Bounding an observable with 2-RDM conditions: 6 electrons in 6 orbitals of AlS⁻ at 2.50 Å

AlS⁻, with its nuclei 2.50 Å apart along z. We keep 6 electrons in 6 atom-centred combinations of RHF/cc-pVDZ orbitals, and freeze the other 24. They are 1 = px(S), 2 = py(S), 3 = sp(Al→S), 4 = sp(S→Al), 5 = px(Al), 6 = py(Al).

H = Σ h_pq E_pq + ½ Σ (pq|rs)(E_pq E_rs − δ_qr E_ps), where E_pq = a_p†a_q + b_p†b_q, and a and b annihilate up and down electrons. Our bounds are for this finite model, defined by these rounded integrals, with h_pq = h_qp, (pq|rs) = (qp|rs) = (rs|pq) and all others zero. All energies are in millihartree.
h11 = −1949, h22 = −1949, h33 = −1293, h44 = −2239, h55 = −1021, h66 = −1021, h15 = −54, h26 = −54, h34 = −253
(11|11) = 450, (11|22) = 400, (11|33) = 235, (11|44) = 434, (11|55) = 189, (11|66) = 185, (22|22) = 450, (22|33) = 235, (22|44) = 434, (22|55) = 185, (22|66) = 189, (33|33) = 357, (33|44) = 292, (33|55) = 292, (33|66) = 292, (44|44) = 576, (44|55) = 215, (44|66) = 215, (55|55) = 311, (55|66) = 276, (66|66) = 311
(12|12) = 25, (13|13) = 5, (14|14) = 42, (15|15) = 3, (23|23) = 5, (24|24) = 42, (26|26) = 3, (34|34) = 12, (35|35) = 28, (36|36) = 28, (45|45) = 1, (46|46) = 1, (56|56) = 18
(11|34) = 10, (22|34) = 10, (33|15) = 2, (33|26) = 2, (33|34) = 24, (44|15) = 3, (44|26) = 3, (44|34) = 26, (55|15) = −4, (55|26) = −3, (55|34) = 7, (66|15) = −3, (66|26) = −4, (66|34) = 7
(12|56) = 2, (13|14) = 6, (13|35) = 7, (13|45) = 1, (14|35) = 10, (14|45) = 2, (15|26) = 2, (15|34) = 4, (23|24) = 6, (23|36) = 7, (23|46) = 1, (24|36) = 10, (24|46) = 2, (26|34) = 4

We want two-sided bounds on A = E51, the bond order between px(S) and px(Al), in the lowest singlet. Which conditions matter for it? The variational 2-RDM (two-electron reduced density matrix) lower bound, or bootstrap, is a semidefinite program. Its unknowns are the one- and two-body moments (expectation values), and it minimizes ⟨H⟩ under conditions that the true state meets. The moments that it finds, the minimizer, need not be those of any state. They can be taken real, and averaged over spin rotations and the changes of orbitals' signs that leave H unchanged. We start with the sum rules ⟨N⟩ = 6, ⟨E_pq N⟩ = 6⟨E_pq⟩ and ⟨S²⟩ = 0, and with ⟨O†O⟩ ≥ 0 for every O that removes two electrons (the P condition), adds two (Q) or moves one (G). To bound A, we minimize ⟨A⟩ or ⟨−A⟩ instead, with the ceiling ⟨H⟩ ≤ −6433.43, which is just above the energy of the trial state. At each step we try further conditions, going on to larger ones, up to a limit, if none gains much. We shortlist them by their results, and from that list keep the cheapest that narrows the range at least half as much as the best. Tables also give the gain in the energy bound.

For orbital 1, say, α1 = a1†a1, β1 = b1†b1, α1′ = 1 − α1, n1 = E11, m1 = 2 − n1, q1 = n1 − 1, S1 is its spin, and z1 and s1 project on zero and single occupation. A configuration lists the number of electrons in each orbital. We compare with a trial state, here the lowest singlet eigenvector, at −6433.436. Its main configurations, with their weights rounded down, are 221100 23.3%, 120210 14.3%, 210201 14.3%, 220200 13.7%, 121110 10.9%, 211101 10.9%. Numbers are computed in floating point unless they are called proved. Proved bounds are rounded outwards. Unproved energies and gains can be off by 1 in their last digit, as we round them so that they add up. Working uses the printed numbers, an expectation value given without working uses the unrounded moments, and a 0 may be a small number rounded.

The trial state has ⟨A⟩ = 0.6717. Adding λA to H, made Hermitian, would change its energy by λ⟨A⟩ − ½χλ² to second order, with χ = 2.49 per hartree. So actual states with a small extra energy g can shift ⟨A⟩ by about √(2χg). P, Q and G bound the energy by −6434.411, which is g = 0.981 below the ceiling, and that suggests a range of ±0.0699. Diagonalizing H + λA for all λ shows that actual singlet states within that g shift it by −0.0749 and +0.0652 at most.

Step 1. The range is 0.5974 to 0.7362, a width of 0.1388. We always look at the end that is further from the trial state's value. Here that is the lower end, the minimizer of ⟨A⟩. We show a few of the moments, rounded, in units of 10⁻⁵. We mostly pick ones that differ a lot from the trial state's, or that A or a test below depends on.
moment | meaning | trial state | minimizer
m1 | holes in px(S) | 32325 | 25312
s3 | sp(Al→S) singly occupied | 46812 | 47885
s4 | sp(S→Al) singly occupied | 46812 | 47876
S1·S5 | spin correlation of px(S) and px(Al) | −22967 | −18240
E51 | an electron from px(S) to px(Al) | 67170 | 59737
E62 | an electron from py(S) to py(Al) | 67170 | 69967
E51m1 | an electron from px(S) to px(Al), times holes in px(S) | 6566 | 4025
Against the trial state, the minimizer changes the terms of H that move no electrons by −3.71. Among the others, it saves most on moving an electron from py(S) to py(Al) (−2.89).

In the first two steps we search separately for broken equations ⟨[H, E_pq]⟩ = 0, and may reserve a numbered test for one of them, even if other kinds of test promise more. To find the other numbered tests, we scan thousands of simple inequalities at the minimizer, and pick a few that it breaks, favouring short ones with a large estimated gain.

(1) An eigenstate's energy doesn't change to first order when px(S) is rotated into px(Al), so ⟨[H, E51]⟩ = 0. We write out the commutator's largest terms, with the moments as plain numbers, and add the others last.
⟨[H, E51]⟩ = ⟨−107 + 106 E51 − 219 E51q4 + 215 E51m2 − 41 E41E54 + 57 E51q3 + 91 E51n6 + …⟩ = −107 + 106(0.59737) − 219(0.26972) + 215(0.15351) − 41(−0.41131) + 57(−0.26982) + 91(0.15318) + 35.866 ≈ −18.453, which is impossible.

(2) X = q3 + q4, the electrons in sp(Al→S) and sp(S→Al) less 2, takes integer values, so X² ≥ X.
⟨X⟩ = ⟨q3 + q4⟩ = −39187 + 39255 = 68
⟨X²⟩ = ⟨2 − s3 − s4 + 2 q3q4⟩ = 200000 − 47885 − 47876 + 2(−52115) = 9
⟨½X(X − 1)⟩ = ½(9) − ½(68) = −29.5, which is impossible. The trial state gives 76.

Erdahl's T1 condition is ⟨O†O + OO†⟩ ≥ 0 for any sum O of products of three annihilators. The three-body terms cancel. T2 is like T1, but for products of a creator followed by two annihilators. Braces limit O to some orbitals. Three sets in braces give the orbitals for each of O's three factors. Doublet or quartet limits O to that spin. We can ask that a few orbitals have a positive reduced density matrix, with only the electron numbers and spins that the other orbitals can complete. Its higher moments are new unknowns, shared with any other condition on those orbitals. The Brillouin conditions are ⟨[H, E_pq]⟩ = 0, which holds in any eigenstate.
A condition's cost is its number of Lagrange multipliers: one for an equation or inequality, and r(r + 1)/2 for each spin block with r rows, which makes 2034 for P, Q and G.
To search for good orbitals for a type of condition, we estimate the gains of many choices for the end that we look at, solve with up to three of the most promising, and list the best for that end. Other candidates may just take the orbitals of a numbered test. In all we solve with 12 conditions, and list 7.
condition | cost | energy gain | least ⟨A⟩ | greatest ⟨A⟩ | width
(1) alone | 1 | 0.000 | 0.6271 | 0.7121 | 0.0850
Brillouin conditions | 15 | 0.000 | 0.6378 | 0.7008 | 0.0630
(2) for every choice of orbitals | 15 | 0.007 | 0.5976 | 0.7361 | 0.1385
density matrix of {3,4} | 15 | 0.007 | 0.5976 | 0.7361 | 0.1385
T1 on {1,3,4} | 37 | 0.009 | 0.5977 | 0.7360 | 0.1383
T2 on {2,6}†{3,4}{3,4} | 39 | 0.008 | 0.5980 | 0.7361 | 0.1381
quartet T2 on {2,3,4,6} | 300 | 0.003 | 0.5980 | 0.7362 | 0.1382
The Brillouin conditions close 0% of the energy gap, but 55% of the range. We keep (1) alone.

Step 2. We look at the lower end, the minimizer of ⟨A⟩. The unit is now 10⁻⁴.
moment | meaning | trial state | minimizer
s3 | sp(Al→S) singly occupied | 4681 | 4821
S2·S6 | spin correlation of py(S) and py(Al) | −2297 | −2810
E51 | an electron from px(S) to px(Al) | 6717 | 6271
E62 | an electron from py(S) to py(Al) | 6717 | 7152
E62m2 | an electron from py(S) to py(Al), times holes in py(S) | 657 | 840

(3) An eigenstate's energy doesn't change to first order when py(Al) is rotated into py(S), so ⟨[H, E26]⟩ = 0.
⟨[H, E26]⟩ = ⟨107 − 106 E62 + 219 E62q4 − 215 E62m1 − 255 E62m2 − 53.5 m2 + 41 E42E64 + …⟩ = 107 − 106(0.7152) + 219(0.3083) − 215(0.1468) − 255(0.084) − 53.5(0.3973) + 41(−0.4875) + (−17.33) ≈ −12.85, which is impossible.

(4) This tests the amplitude for moving two electrons from py(S) to sp(Al→S) and sp(S→Al) with the T1 operators u = a3b3a4, v = a1b3a5 and w = a2b2a3, writing (u,v) for ⟨u†v + vu†⟩.
(u,u) = ⟨α3β3α4 + α3′β3′α4′⟩ = ⟨½ − ½ s3 + ½ q3q4⟩ = 5000 − ½(4821) + ½(−5178) = 0.5
(v,v) = ⟨α1β3α5 + α1′β3′α5′⟩ = ⟨¼ m1 + ¼ n5 − ¼ m1q3 − ¼ m1n5 + ¼ q3n5 − ⅓ S1·S3 + ⅓ S1·S5 − ⅓ S3·S5⟩ = ¼(2738) + ¼(2736) − ¼(−1429) − ¼(2866) + ¼(−1434) − ⅓(−90) + ⅓(−1932) − ⅓(83) ≈ 9.1
(w,w) = ⟨α2β2α3 + α2′β2′α3′⟩ = ⟨½ − ½ m2 + ½ q3 + z2 − ½ m2q3⟩ = 5000 − ½(3973) + ½(−3860) + 100 − ½(−2103) = 2235
(u,v) = ⟨a1†a5†a4a3⟩ = ⟨⅙ E13E54 − ⅙ E53E14⟩ = ⅙(91) − ⅙(69) ≈ 3.7
(u,w) = ⟨−a4†b3†b2a2⟩ = ⟨−½ E32E42⟩ = −½(147) = −73.5
(v,w) = 0
For O = 20u − 7v + w, (O,O) = 400(0.5) + 49(9.1) + 2235 − 280(3.7) + 40(−73.5) − 14(0) ≈ −1095, which is impossible. The trial state gives 1530.

T2′ extends T2 by letting each of its two squares add its own single annihilators, on any of the same orbitals, to O. The stability condition is ⟨[O†, [H, O]]⟩ ≥ 0 for every combination O of the E_pq, which keeps N and S and so can't lower the energy.
We solve with 15 conditions, and list 9.
condition | cost | energy gain | least ⟨A⟩ | greatest ⟨A⟩ | width
(3) alone | 1 | 0.000 | 0.6351 | 0.7043 | 0.0692
(4) with any coefficients | 6 | 0.018 | 0.6275 | 0.7117 | 0.0842
Brillouin conditions | 15 | 0.000 | 0.6378 | 0.7008 | 0.0630
T2′ on {1,2} | 81 | 0.000 | 0.6271 | 0.7121 | 0.0850
T1 on {3}{1,2,3}{2,4,5} | 120 | 0.020 | 0.6276 | 0.7117 | 0.0841
quartet T1 | 210 | 0.021 | 0.6278 | 0.7118 | 0.0840
T1 on {2,3,4,6} | 220 | 0.039 | 0.6284 | 0.7114 | 0.0830
T2 on {2,4,6}†{2,3,4}{2,3,4} | 423 | 0.044 | 0.6286 | 0.7116 | 0.0830
stability condition | 666 | 0.000 | 0.6301 | 0.7095 | 0.0794
We keep (3) alone.

Step 3. We look at the lower end, the minimizer of ⟨A⟩. The unit is now 10⁻⁵.
moment | meaning | trial state | minimizer
s3 | sp(Al→S) singly occupied | 46812 | 48428
S1·S5 | spin correlation of px(S) and px(Al) | −22967 | −19489
S2·S6 | spin correlation of py(S) and py(Al) | −22967 | −26601
E43 | an electron from sp(Al→S) to sp(S→Al) | 88346 | 88894
E51 | an electron from px(S) to px(Al) | 67170 | 63510

(5) This tests the amplitude for moving two electrons from sp(Al→S) and sp(S→Al) to py(S) and py(Al) with the T1 operators u = a3b3a4, v = a1b3a5 and w = a2b3a6.
(u,u) = ⟨α3β3α4 + α3′β3′α4′⟩ = ⟨½ − ½ s3 + ½ q3q4⟩ = 4
(v,v) = ⟨α1β3α5 + α1′β3′α5′⟩ = ⟨¼ m1 + ¼ n5 − ¼ m1q3 − ¼ m1n5 + ¼ q3n5 − ⅓ S1·S3 + ⅓ S1·S5 − ⅓ S3·S5⟩ = 79
(w,w) = ⟨α2β3α6 + α2′β3′α6′⟩ = ⟨¼ m2 + ¼ n6 − ¼ m2q3 − ¼ m2n6 + ¼ q3n6 − ⅓ S2·S3 + ⅓ S2·S6 − ⅓ S3·S6⟩ = 128
(u,v) = ⟨a1†a5†a4a3⟩ = ⟨⅙ E13E54 − ⅙ E53E14⟩ = 37
(u,w) = ⟨a2†a6†a4a3⟩ = ⟨⅙ E23E64 − ⅙ E63E24⟩ = 49
(v,w) = ⟨a2†a6†a5a1⟩ = ⟨⅙ E21E65 − ⅙ E61E25⟩ = 7
For O = 5u − 2v − 2w, (O,O) = 25(4) + 4(79) + 4(128) − 20(37) − 20(49) + 8(7) = −736, which is impossible. The trial state gives 610.

We solve with 26 conditions, and list 10. From a long list like this one we also drop some at random, but never the best of all for that end.
condition | cost | energy gain | least ⟨A⟩ | greatest ⟨A⟩ | width
(5) with any coefficients | 6 | 0.023 | 0.6354 | 0.7040 | 0.0686
Brillouin conditions | 15 | 0.000 | 0.6378 | 0.7008 | 0.0630
T1 on {3}{1,2,3}{4,5,6} | 141 | 0.031 | 0.6357 | 0.7039 | 0.0682
T1 on {1,3,4,5} | 220 | 0.039 | 0.6364 | 0.7036 | 0.0672
stability condition | 666 | 0.000 | 0.6351 | 0.7043 | 0.0692
T2 on {2,3,4,6}†{2,3,4}{2,3,4} | 744 | 0.045 | 0.6367 | 0.7039 | 0.0672
T1 on {1,2,3,4,5} | 875 | 0.094 | 0.6379 | 0.7029 | 0.0650
quartet T2 on {1,2,4,5}†{1,3,4,5,6}{2,3,4,5,6} | 1830 | 0.095 | 0.6379 | 0.7029 | 0.0650
all of T1 | 2695 | 0.204 | 0.6406 | 0.7012 | 0.0606
T2′ on {1,2,3,4,6}†{2,3,5}{1,2,4,5,6} | 11983 | 0.483 | 0.6463 | 0.6948 | 0.0485
The Brillouin conditions close 0% of the energy gap, and 9% of the range. We keep T2′ on {1,2,3,4,6}†{2,3,5}{1,2,4,5,6}.

Step 4. We look at the lower end, the minimizer of ⟨A⟩. The unit is now 10⁻⁴.
moment | meaning | trial state | minimizer
S1·S5 | spin correlation of px(S) and px(Al) | −2297 | −2054
S2·S6 | spin correlation of py(S) and py(Al) | −2297 | −2531
E43 | an electron from sp(Al→S) to sp(S→Al) | 8835 | 8876
E51 | an electron from px(S) to px(Al) | 6717 | 6463
E62 | an electron from py(S) to py(Al) | 6717 | 6814

A triangle inequality says that the probabilities of an occupation pattern on three spin orbitals and of its opposite have a nonnegative sum.
We solve with 21 conditions, and list 10.
condition | cost | energy gain | least ⟨A⟩ | greatest ⟨A⟩ | width
Brillouin conditions | 15 | 0.000 | 0.6485 | 0.6923 | 0.0438
density matrix of {1,2,3} | 105 | 0.000 | 0.6463 | 0.6948 | 0.0485
T2 on {1,2,3} | 423 | 0.000 | 0.6463 | 0.6948 | 0.0485
all triangle inequalities | 440 | 0.000 | 0.6463 | 0.6948 | 0.0485
T1 on {3,4}{1,2,3,5}{1,2,4,5,6} | 1264 | 0.005 | 0.6466 | 0.6948 | 0.0482
density matrices of {1,2,3,4} and {3,4,5,6} | 1720 | 0.211 | 0.6514 | 0.6897 | 0.0383
T2 on {1,3,4,5} | 2380 | 0.001 | 0.6464 | 0.6948 | 0.0484
all of T1 | 2695 | 0.009 | 0.6467 | 0.6947 | 0.0480
T2′ on {1,2,3,4} | 2928 | 0.034 | 0.6469 | 0.6941 | 0.0472
T2 on {2,3,4,5,6}†{2,3,4,6}{3,4,5,6} | 7945 | 0.001 | 0.6464 | 0.6948 | 0.0484
We keep the density matrices of {1,2,3,4} and {3,4,5,6}.

Step 5. We look at the lower end, the minimizer of ⟨A⟩.
moment | meaning | trial state | minimizer
S1·S5 | spin correlation of px(S) and px(Al) | −2297 | −2110
S2·S6 | spin correlation of py(S) and py(Al) | −2297 | −2474
E43 | an electron from sp(Al→S) to sp(S→Al) | 8835 | 8868
E51 | an electron from px(S) to px(Al) | 6717 | 6514
E62 | an electron from py(S) to py(Al) | 6717 | 6807

We solve with 17 conditions, and list 10.
condition | cost | energy gain | least ⟨A⟩ | greatest ⟨A⟩ | width
Brillouin conditions | 15 | 0.001 | 0.6528 | 0.6878 | 0.0350
density matrices of {1,2,5}, {1,2,6}, {1,3,5} and {1,3,6} | 420 | 0.006 | 0.6517 | 0.6895 | 0.0378
T2′ on {1,2,3} | 606 | 0.000 | 0.6514 | 0.6897 | 0.0383
quartet T2 on {1,2,3,4,5} | 1275 | 0.000 | 0.6514 | 0.6897 | 0.0383
T1 on {3,4,6}{1,2,3,4}{1,2,4,5,6} | 1901 | 0.003 | 0.6514 | 0.6896 | 0.0382
all of T1 | 2695 | 0.004 | 0.6515 | 0.6895 | 0.0380
T2′ on {1,2,3,4} | 2928 | 0.000 | 0.6514 | 0.6897 | 0.0383
quartet T2 | 4095 | 0.001 | 0.6514 | 0.6896 | 0.0382
T2′ on {2,3,4,5,6}†{2,6}{2,3,4,5,6} | 4725 | 0.003 | 0.6515 | 0.6895 | 0.0380
T2′ on {1,3,4,5,6}†{1,2,3,4,6}{1,2,3,4,6} | 10728 | 0.036 | 0.6539 | 0.6890 | 0.0351
We keep the Brillouin conditions.

In one more step we solve with 10 conditions, but the one that we would keep narrows the range by only 5%. We stop without it.

For comparison, we add whole conditions to P, Q and G in place of ours.
condition | cost | energy gap | width | width with the Brillouin conditions too
all of T1 | 2695 | 0.771 | 0.1237 | 0.0548
all of T2′ | 30201 | 0.136 | 0.0527 | 0.0227

For the conditions that we kept, the Lagrange multipliers write A and −A as constants plus terms with nonnegative expectation values (sum-of-squares certificates, too long to print). Rounding them and the trial state, checking in exact arithmetic and rounding the result outwards proves 0.6528 ≤ ⟨A⟩ ≤ 0.6878.